Ground-state bootstrap of two coupled Kerr oscillators with one-photon driving

Bosonic modes a and b have, with no cut-off on the number of quanta,
  H = a†²a² + 2a†a − 2(a† + a) + b†²b² + 2b†b − 2(b† + b) + 0.5(a†b† + ab).
Bound its lowest eigenvalue E₀ on both sides.

Bounds, including derived ones, are rounded outwards (lower ones down, upper ones up). Widths and growth factors come from the printed numbers, and keep two significant digits.

Means are taken in a ground state, averaged over (a, b) → (b, a) and complex conjugation, so they are real. The equations of motion are
  [a, H] = 2a†a² + 2a + 0.5b† − 2
  [b, H] = 2b†b² + 0.5a† + 2b − 2
Stationarity, ⟨[O, H]⟩ = 0, gives
  O = a: 2⟨a†a²⟩ + 2⟨a⟩ + 0.5⟨b⟩ − 2 = 0
  O = a²: 4⟨a†a³⟩ + 6⟨a²⟩ + ⟨b†a⟩ − 4⟨a⟩ = 0
  O = ab: 2⟨a†a²b⟩ + 2⟨b†ab²⟩ + 0.5⟨a†a⟩ + 4⟨ab⟩ + 0.5⟨b†b⟩ − 2⟨a⟩ − 2⟨b⟩ + 0.5 = 0
  O = b: 2⟨b†b²⟩ + 0.5⟨a⟩ + 2⟨b⟩ − 2 = 0
No operator lowers the ground energy, so ⟨O†[H, O]⟩ ≥ 0:
  O = a: −2⟨a†²a²⟩ − 2⟨a†a⟩ − 0.5⟨ab⟩ + 2⟨a⟩ ≥ 0
  O = a†: 2⟨a†²a²⟩ + 6⟨a†a⟩ + 0.5⟨ab⟩ − 2⟨a⟩ + 2 ≥ 0
  O = a†a: −0.5⟨ab⟩ + 2⟨a⟩ ≥ 0
  O = a†b: 2⟨a†²b†a²b⟩ − 2⟨a†b†²ab²⟩ − 0.5⟨a†a²b⟩ + 4⟨a†b†ab⟩ + 0.5⟨b†ab²⟩ − 2⟨b†²b²⟩ + 2⟨a†ab⟩ − 2⟨b†ab⟩ − ⟨ab⟩ + 2⟨b⟩ ≥ 0

For a short certificate, H equals −2.93 + v†Gv, where the positive pivots of G's Gaussian elimination show that it is a sum of squares:
  v = (b², a², b, a, b†, a†, 1), G = [1, 0, 0, 0, 0, 0, −0.272; 0, 1, 0, 0, 0, 0, −0.272; 0, 0, 1.9254, −0.074, 0.272, 0.25, −1.56; 0, 0, −0.074, 1.9254, 0.25, 0.272, −1.56; 0, 0, 0.272, 0.25, 0.0746, 0.074, −0.44; 0, 0, 0.25, 0.272, 0.074, 0.0746, −0.44; −0.272, −0.272, −1.56, −1.56, −0.44, −0.44, 2.7808], pivots ≈ 1.0, 1.0, 1.9, 1.9, 8.9×10⁻⁴, 5.7×10⁻⁴, 0.0039
So E₀ ≥ −2.93.

By themselves, squares O†O with O above degree 2 add nothing, since their leading terms can't cancel. They count in the rows that impose both ⟨O†O⟩ ≥ 0 and ⟨O†[H, O]⟩ ≥ 0. The table has the least and greatest ⟨H⟩ that the constraints allow, for all O up to a degree, from exactly checked semidefinite duals. The width between them is relative to 0.116, the best upper bound's gain over the best coherent state, whose energy is about −2.743.

constraints | free moments | lower | upper | width | seconds
squares only | 21 | −2.85890 | none | — | 0.04
both, degree 2 | 29 | −2.85890 | −2.8532 | 0.049 | 0.1
both, degree 3 | 66 | −2.858736439 | −2.858736347 | 7.9×10⁻⁷ | 0.6

A trial state with 30 oscillator states a mode gives E₀ ≤ −2.858736431. With constraints left out at degree 3, each bound's distance from the opposite end of the best interval, [−2.858736439, −2.858736431], grows by the factor in brackets:

restriction | lower | upper
O above degree 2 only annihilates | −2.8587426 (×770) | −2.858641 (×1000)
O above degree 2 has at most one creation operator | −2.85873663 (×25) | −2.858723 (×150)
no O above degree 2 mixes modes | −2.8587413 (×610) | −2.8587324 (×44)
⟨O†[H, O]⟩ ≥ 0 only to degree 2, stationarity kept | −2.858736453 (×2.8) | −2.8587298 (×72)
⟨O†O⟩ only to degree 2 | −2.858750 (×1700) | −2.858699 (×410)

With ⟨H⟩ at most the trial state's energy, the constraints bound other means, beside uncertified values.

mean of | certified at degree 3 | an optimum with squares only
a†a | [0.42085, 0.42086] | 0.42
a†²a² | [0.10505, 0.10506] | 0.10
a† + a | [1.26946, 1.26947] | 1.27
a†² + a² | [0.60034, 0.60035] | 0.60
a†b + b†a | [0.83859, 0.83860] | 0.84
a†b† + ab | [0.65121, 0.65122] | 0.65
a†b†ab | [0.12898, 0.12899] | 0.13

The best coherent state, rounded to a = 0.6 and b = 0.6, gives E₀ ≤ −2.740. The ratio ⟨a†²a²⟩/⟨a†a⟩² is in [0.5930, 0.5932], so the number distribution is narrower than Poisson's. The variance of a + a† is in [0.8304, 0.8306], below the vacuum's 1. The covariance of a†a and b†b is negative, in [−0.04815, −0.04812].